Exactly solvable pieces for the SU(3) Heisenberg model on the J₁–J₂ honeycomb lattice, J = (1, 3/4)

SU(3) spins, each with three colours, sit on the infinite J₁–J₂ honeycomb lattice. Its 2D cell has two sites (A1, A2), and A2(−1,0) is A2 shifted by (−1,0) cells. Each cell's nine bonds form two symmetry classes:
class 1, J₁ = 1: A1–A2, A1–A2(−1,0), A1–A2(0,−1) (first neighbours, making a connected net)
class 2, J₂ = 3/4: A1–A1(1,0), A1–A1(0,1), A1–A1(1,−1), A2–A2(1,0), A2–A2(0,1), A2–A2(1,−1) (second neighbours, making separate nets)
H = Σ J Pᵢⱼ counts each bond once, and Pᵢⱼ swaps two sites' colours. Bound the ground-state energy per site, e.

Decimal bounds are rounded outwards (lower ones down, upper ones up). Gaps and percentages come from the printed numbers.

Let pₖ be the mean of ⟨P⟩ over class k. The classes have 3/2 and 3 bonds per site, so e = (3/2)p₁ + (9/4)p₂. An operator inequality on a small piece, averaged over its symmetry copies, constrains p₁ and p₂ in any state. Minimizing e under such constraints gives a lower bound. A piece's sites are numbered as listed. The sum C of all swaps within a set equals Σ (column − row) over the boxes of its Young diagram, which has at most three rows, and subsets' diagrams combine by the Littlewood–Richardson rule. Diagrams are given by row lengths, in the order of the C terms.

Single bonds allow −1 ≤ p₁, p₂ ≤ 1, so e ≥ −15/4, with the optimum p = (−1, −1).

Stars.
(a) On the four-arm star {A1, A2, A1(1,0), A2(−1,0), A2(0,−1)}, P₁₂+P₁₃+P₁₄+P₁₅ = C(1…5) − C(2…5) has minimum −2, at [2,2,1] [2,2] (C = −2, 0) and [3,1,1] [3,1] (C = 0, 2), and next −1, at [4,1] [4] (C = 5, 6). Its bonds 1–2, 1–4, 1–5 (class 1) and 1–3 (class 2) give 3p₁ + p₂ ≥ −2, which the last optimum's −4 violates.
(b) On the nine-arm star {A1, A2, A1(1,0), A1(−1,0), A1(0,1), A1(0,−1), A2(−1,0), A2(0,−1), A1(1,−1), A1(−1,1)}, P₁₂+P₁₃+P₁₄+P₁₅+P₁₆+P₁₇+P₁₈+P₁₉+P₁,₁₀ = C(1…10) − C(2…10) has minimum −2, at [5,4,1] [5,4] (C = 10, 12), [6,3,1] [6,3] (C = 13, 15), [7,2,1] [7,2] (C = 18, 20) and others, and next −1. Its bonds 1–2, 1–7, 1–8 (class 1) and 1–3, 1–4, 1–5, 1–6, 1–9, 1–10 (class 2) give 3p₁ + 6p₂ ≥ −2, which the last optimum's −9 violates.
By (a) and (b), e = (3/20)(3p₁ + p₂) + (7/20)(3p₁ + 6p₂) ≥ −3/10 − 7/10 = −1, now at p = (−2/3, 0).

Simplices.
(c) On the tetrahedron {A1, A2, A1(1,0), A1(0,1)}, P₁₂+P₁₃+P₁₄+P₂₃+P₂₄+P₃₄ = C(1…4) has minimum −2, at [2,1,1], and next 0, at [2,2]. Its bonds 1–2, 2–3, 2–4 (class 1) and 1–3, 1–4, 3–4 (class 2) give 3p₁ + 3p₂ ≥ −2, which the last optimum's −2 just meets.
They gain nothing, as p = (−2/3, 0) still satisfies all 3 inequalities kept for these pieces. The others are 3p₂ ≥ −3, from equal weights on the triangle {A1, A1(1,0), A1(1,−1)}; and 2p₁ + p₂ ≥ −3, from equal weights on the triangle {A1, A2, A1(1,0)}.

Complete multipartite pieces.
(d) On the complete multipartite graph of 1 + 1 + 4 sites {A1, A2, A1(1,0), A1(0,1), A2(−1,0), A2(0,−1)}, P₁₂+P₁₃+P₁₄+P₁₅+P₁₆+P₂₃+P₂₄+P₂₅+P₂₆ = C(1…6) − C(3…6) has minimum −3, at [2³] [2,2] (C = −3, 0) and [4,1,1] [4] (C = 3, 6), and next −2, at [3,2,1] [3,1] (C = 0, 2). Its bonds 1–2, 1–5, 1–6, 2–3, 2–4 (class 1) and 1–3, 1–4, 2–5, 2–6 (class 2) give 5p₁ + 4p₂ ≥ −3, which the last optimum's −10/3 violates.
By (b) and (d), e = (7/24)(3p₁ + 6p₂) + (1/8)(5p₁ + 4p₂) ≥ −7/12 − 3/8 = −23/24, now at p = (−5/9, −1/18).

Pieces with weighted inner bonds.
(e) On the 6-site piece {A1, A2, A1(1,0), A1(0,1), A2(−1,0), A2(0,−1)}, 4P₁₂ + 2(P₁₃+P₁₄+P₁₅+P₁₆+P₂₃+P₂₄+P₂₅+P₂₆) + P₃₄+P₅₆ = 2C(1…6) − 2C(3…6) + C(5,6) + C(3,4) + 2C(1,2) has minimum −6, at [2³] [2,1,1] [1,1] [1,1] [1,1] (C = −3, −2, −1, −1, −1), [3,2,1] [3,1] [2] [1,1] [1,1] (C = 0, 2, 1, −1, −1), [4,1,1] [4] [2] [2] [1,1] (C = 3, 6, 1, 1, −1) and others, and next −4. Its five class-1 and six class-2 bonds, counted with their weights, give 12p₁ + 10p₂ ≥ −6, which the last optimum's −65/9 violates.
By (b) and (e), e = (2/7)(3p₁ + 6p₂) + (3/56)(12p₁ + 10p₂) ≥ −4/7 − 9/28 = −25/28, now at p = (−8/21, −1/7).

Trial states give upper bounds.
A group of n sites, antisymmetrized in n colours, has P = −1 inside. Between groups of n and m sites with s colours in common, ⟨P⟩ = s/(nm).
Colour {A1, A2(0,−1)} with 1,2, {A2, A1(1,0)} with 2,3 and {A1(0,1), A2(0,1)} with 1,3, and repeat by (1,1) and (1,−2). Then p₁ = (3 × (−1) + 6 × 1/4)/9 = −1/6 and p₂ = 1/4, so e ≤ 5/16 = 0.3125.
Colour {A1, A2(−1,0), A2(0,−1)} with 1,2,3 and {A2, A1(1,0), A1(0,1)} with 1,2,3, and repeat by (1,1) and (1,−2). Then p₁ = (4 × (−1) + 5 × 1/3)/9 = −7/27 and p₂ = (2 × (−1) + 16 × 1/3)/18 = 5/27, so e ≤ 1/36 < 0.0278.
Random colours have e = 5/4, and the second state gains 11/9 on that.

Each row keeps the pieces above it, except in the last column. Gaps run from the exact fractions above to the 1/36 of the second state, relative to that gain.
pieces added | inequalities kept for these pieces (the strongest for each left side) | e ≥ | gap | e ≥ from these and single bonds
single bonds | 4 | −3.7500 | 309% | −3.7500
stars | 7 | −1.0000 | 84% | −1.0000
simplices | 3 | −1.0000 | 84% | −1.7500
complete multipartite pieces | 4 | −0.9584 | 81% | −1.4250
pieces with weighted inner bonds | 52 | −0.8929 | 75% | −1.1786
The last column also rests on:
  4p₂ ≥ −2, from equal weights on the square {A1, A1(1,0), A1(0,1), A1(1,−1)} (opposite corners first)
  5p₁ + 10p₂ ≥ −5, from weights 2 (1–2, 1–3, 1–4, 1–5, 2–3, 2–4, 2–5) and 1 (4–5) on the 5-site piece {A1, A1(1,0), A1(1,−1), A2, A1(0,1)}
  for simplices, e = (3/4)p₂ + (1/2)(3p₁ + 3p₂) ≥ −3/4 − 1 = −7/4
  for complete multipartite pieces, e = (21/80)(4p₂) + (3/10)(5p₁ + 4p₂) ≥ −21/40 − 9/10 = −57/40
  for pieces with weighted inner bonds, e = (6/35)(5p₁ + 10p₂) + (3/56)(12p₁ + 10p₂) ≥ −6/7 − 9/28 = −33/28
Of the inequalities kept in all rows together, 57 aren't printed above, as no bound in the table needs them.

So −0.8929 ≤ e ≤ 0.0278. The second state leaves slack 7/3 in (b) and 128/27 in (e). Multiplied by 2/7 and 3/56, that is 72% and 28% of the gap of 58/63. With e ≤ 1/36, single bonds and the lettered inequalities force p₁ ≥ −0.863; −0.834 ≤ p₂ ≤ 0.588.

Varying J₂ alone also uses:
  6p₂ ≥ −2, from equal weights on the six-arm star {A1, A1(1,0), A1(−1,0), A1(0,1), A1(0,−1), A1(1,−1), A1(−1,1)}
  9p₁ − 3p₂ ≥ −6, from weights 3 (1–2, 1–3, 1–4) and −1 (2–3, 2–4, 3–4) on the tetrahedron {A1, A2, A2(−1,0), A2(0,−1)}
The bound is then a broken line:
J₂ | optimal p | e ≥
0 to 5/12 | (−13/21, 1/7) | −13/14 + (3/7)J₂
5/12 to 1 | (−8/21, −1/7) | −4/7 − (3/7)J₂
1 to 2 | (0, −1/3) | −J₂